Three bosons around a charge 10 in a plasma of screening length 1/2

In atomic units and in the continuum, three bosons around a fixed nucleus have H = Σ (pᵢ²/2 − 10y(rᵢ)) + Σ y(rᵢⱼ), with y = e^(−2r)/r and three pairs. Bound the lowest energy E.

Final and intermediate bounds are rounded outwards (lower ones down, upper ones up). Gaps come from the printed bounds.

1. Hulthén's potential. The s levels of Hulthén's −10δ/(e^(δr) − 1) are −(10/k − kδ/2)₊²/2, for k = 1, 2, …. The same formula with k > ℓ bounds the others, as lowering the centrifugal 1/r² to δ²/(4 sinh²(δr/2)) keeps it solvable. With δ = 2 that potential lies below −10y, so without repulsion E ≥ −3·9²/2 = −121.5.
δ = 4 fits better: with x = 2r, y exceeds δ/(e^(δr) − 1) by 2e^(−x)(1/x − 1/sinh x) ≤ 2x·e^(−x)/6 < 2/16. That costs at most 1.25 a particle, and E ≥ −3·(8²/2 + 1.25) = −99.75.

2. Bazley's projection. That potential's ground state is (e^(−8r) − e^(−12r))/r, at −32, and everything else lies at least 31.5 higher. In it
⟨e^(2r)⟩ = (1/14 − 2/18 + 1/22)/(1/16 − 2/20 + 1/24) ≤ 1.386,
⟨r·e^(2r)⟩ = (1/14² − 2/18² + 1/22²)/(1/16 − 2/20 + 1/24) ≤ 0.2389.
As 1/y(r₁₂) ≤ (r₁ + r₂)e^(2(r₁ + r₂)), Cauchy–Schwarz makes y(r₁₂) at least 1/(2·1.386·0.2389) ≥ 1.510 times the projector on two such orbitals. With n particles in the orbital, the extra energy is at least 3·1.510 (n = 3), 1.510 + 31.5 (n = 2), 2·31.5 (n = 1) or 3·31.5 (n = 0). So E ≥ −99.75 + 3·1.510 = −95.22.

3. Trial states. In e^(−10r), ⟨y(r)⟩ = 4·10³/22² ≥ 8.26446. The distance u = r₁₂ has the density (500u² + 10000u³ + 200000u⁴/3)e^(−20u), so ⟨y(r₁₂)⟩ = 10³/(2·22²) + 2·10⁴/22³ + 4·10⁵/22⁴ ≤ 4.6189. Hence E ≤ 3·(10²/2 − 10·8.26446) + 3·4.6189 ≤ −84.07.
In e^(−9.1r), ⟨y(r)⟩ = 4·9.1³/20.2² ≥ 7.38722 and ⟨y(r₁₂)⟩ = 9.1³/(2·20.2²) + 2·9.1⁴/20.2³ + 4·9.1⁵/20.2⁴ ≤ 4.0866. Hence E ≤ 3·(9.1²/2 − 10·7.38722) + 3·4.0866 ≤ −85.14.

Result: −95.22 ≤ E ≤ −85.14. Relative to the trial state's total binding, 85.14, the gaps are 42.7% (δ = 2), 17.2% (δ = 4) and 11.8% (Bazley). With one particle fewer the energy is at least −2·(32 + 1.25) + 1.510 = −64.99, so the last one is bound by at least 20.15.

Second case. Three bosons around a fixed nucleus have H = Σ (pᵢ²/2 − 10y(rᵢ)) + Σ y(rᵢⱼ), with y = e^(−3.5r)/r and three pairs.

1. Hulthén's potential. With δ = 3.5 that potential lies below −10y, so without repulsion E ≥ −3·8.25²/2 = −3267/32 ≥ −102.10.
δ = 7 fits better: with x = 3.5r, y exceeds δ/(e^(δr) − 1) by 3.5e^(−x)(1/x − 1/sinh x) ≤ 3.5x·e^(−x)/6 < 3.5/16. That costs at most 2.188 a particle, and E ≥ −3·(6.5²/2 + 2.188) ≥ −69.94.

2. Bazley's projection. That potential's ground state is (e^(−6.5r) − e^(−13.5r))/r, at −21.125, and everything else lies at least 21.125 higher. In it
⟨e^(3.5r)⟩ = (1/9.5 − 2/16.5 + 1/23.5)/(1/13 − 2/20 + 1/27) ≤ 1.906,
⟨r·e^(3.5r)⟩ = (1/9.5² − 2/16.5² + 1/23.5²)/(1/13 − 2/20 + 1/27) ≤ 0.3972.
As 1/y(r₁₂) ≤ (r₁ + r₂)e^(3.5(r₁ + r₂)), Cauchy–Schwarz makes y(r₁₂) at least 1/(2·1.906·0.3972) ≥ 0.6604 times the projector on two such orbitals. With n particles in the orbital, the extra energy is at least 3·0.6604 (n = 3), 0.6604 + 21.125 (n = 2), 2·21.125 (n = 1) or 3·21.125 (n = 0). So E ≥ −69.94 + 3·0.6604 ≥ −67.96.

3. Trial states. In e^(−10r), ⟨y(r)⟩ = 4·10³/23.5² ≥ 7.24309. The distance u = r₁₂ has the density (500u² + 10000u³ + 200000u⁴/3)e^(−20u), so ⟨y(r₁₂)⟩ = 10³/(2·23.5²) + 2·10⁴/23.5³ + 4·10⁵/23.5⁴ ≤ 3.7581. Hence E ≤ 3·(10²/2 − 10·7.24309) + 3·3.7581 ≤ −56.01.
In e^(−8.7r), ⟨y(r)⟩ = 4·8.7³/20.9² ≥ 6.03010 and ⟨y(r₁₂)⟩ = 8.7³/(2·20.9²) + 2·8.7⁴/20.9³ + 4·8.7⁵/20.9⁴ ≤ 3.0538. Hence E ≤ 3·(8.7²/2 − 10·6.03010) + 3·3.0538 ≤ −58.20.

Result: −67.96 ≤ E ≤ −58.20. Relative to the trial state's total binding, 58.20, the gaps are 75.4% (δ = 3.5), 20.2% (δ = 7) and 16.8% (Bazley). With one particle fewer the energy is at least −2·(21.125 + 2.188) + 0.6604 ≥ −45.97, so the last one is bound by at least 12.23.

Third case. Three bosons around a fixed nucleus have H = Σ (pᵢ²/2 − 10y(rᵢ)) + Σ y(rᵢⱼ), with y = e^(−5r)/r and three pairs.

1. Hulthén's potential. With δ = 5 that potential lies below −10y, so without repulsion E ≥ −3·7.5²/2 = −675/8 ≥ −84.38.
δ = 10 fits better: with x = 5r, y exceeds δ/(e^(δr) − 1) by 5e^(−x)(1/x − 1/sinh x) ≤ 5x·e^(−x)/6 < 5/16. That costs at most 3.125 a particle, and E ≥ −3·(5²/2 + 3.125) = −375/8 ≥ −46.88.

2. Bazley's projection. That potential's ground state is (e^(−5r) − e^(−15r))/r, at −12.5, and everything else lies at least 12.5 higher. In it
⟨e^(5r)⟩ = (1/5 − 2/15 + 1/25)/(1/10 − 2/20 + 1/30) = 3.2,
⟨r·e^(5r)⟩ = (1/5² − 2/15² + 1/25²)/(1/10 − 2/20 + 1/30) ≤ 0.9814.
As 1/y(r₁₂) ≤ (r₁ + r₂)e^(5(r₁ + r₂)), Cauchy–Schwarz makes y(r₁₂) at least 1/(2·3.2·0.9814) ≥ 0.1592 times the projector on two such orbitals. With n particles in the orbital, the extra energy is at least 3·0.1592 (n = 3), 0.1592 + 12.5 (n = 2), 2·12.5 (n = 1) or 3·12.5 (n = 0). So E ≥ −46.88 + 3·0.1592 ≥ −46.41.

3. Trial states. In e^(−10r), ⟨y(r)⟩ = 4·10³/25² = 6.4. The distance u = r₁₂ has the density (500u² + 10000u³ + 200000u⁴/3)e^(−20u), so ⟨y(r₁₂)⟩ = 10³/(2·25²) + 2·10⁴/25³ + 4·10⁵/25⁴ = 3.104. Hence E ≤ 3·(10²/2 − 10·6.4) + 3·3.104 ≤ −32.68.
In e^(−8.1r), ⟨y(r)⟩ = 4·8.1³/21.2² ≥ 4.72980 and ⟨y(r₁₂)⟩ = 8.1³/(2·21.2²) + 2·8.1⁴/21.2³ + 4·8.1⁵/21.2⁴ ≤ 2.1853. Hence E ≤ 3·(8.1²/2 − 10·4.72980) + 3·2.1853 ≤ −36.92.

Result: −46.41 ≤ E ≤ −36.92. Relative to the trial state's total binding, 36.92, the gaps are 129% (δ = 5), 27.0% (δ = 10) and 25.7% (Bazley). With one particle fewer the energy is at least −2·(12.5 + 3.125) + 0.1592 ≥ −31.10, so the last one is bound by at least 5.82.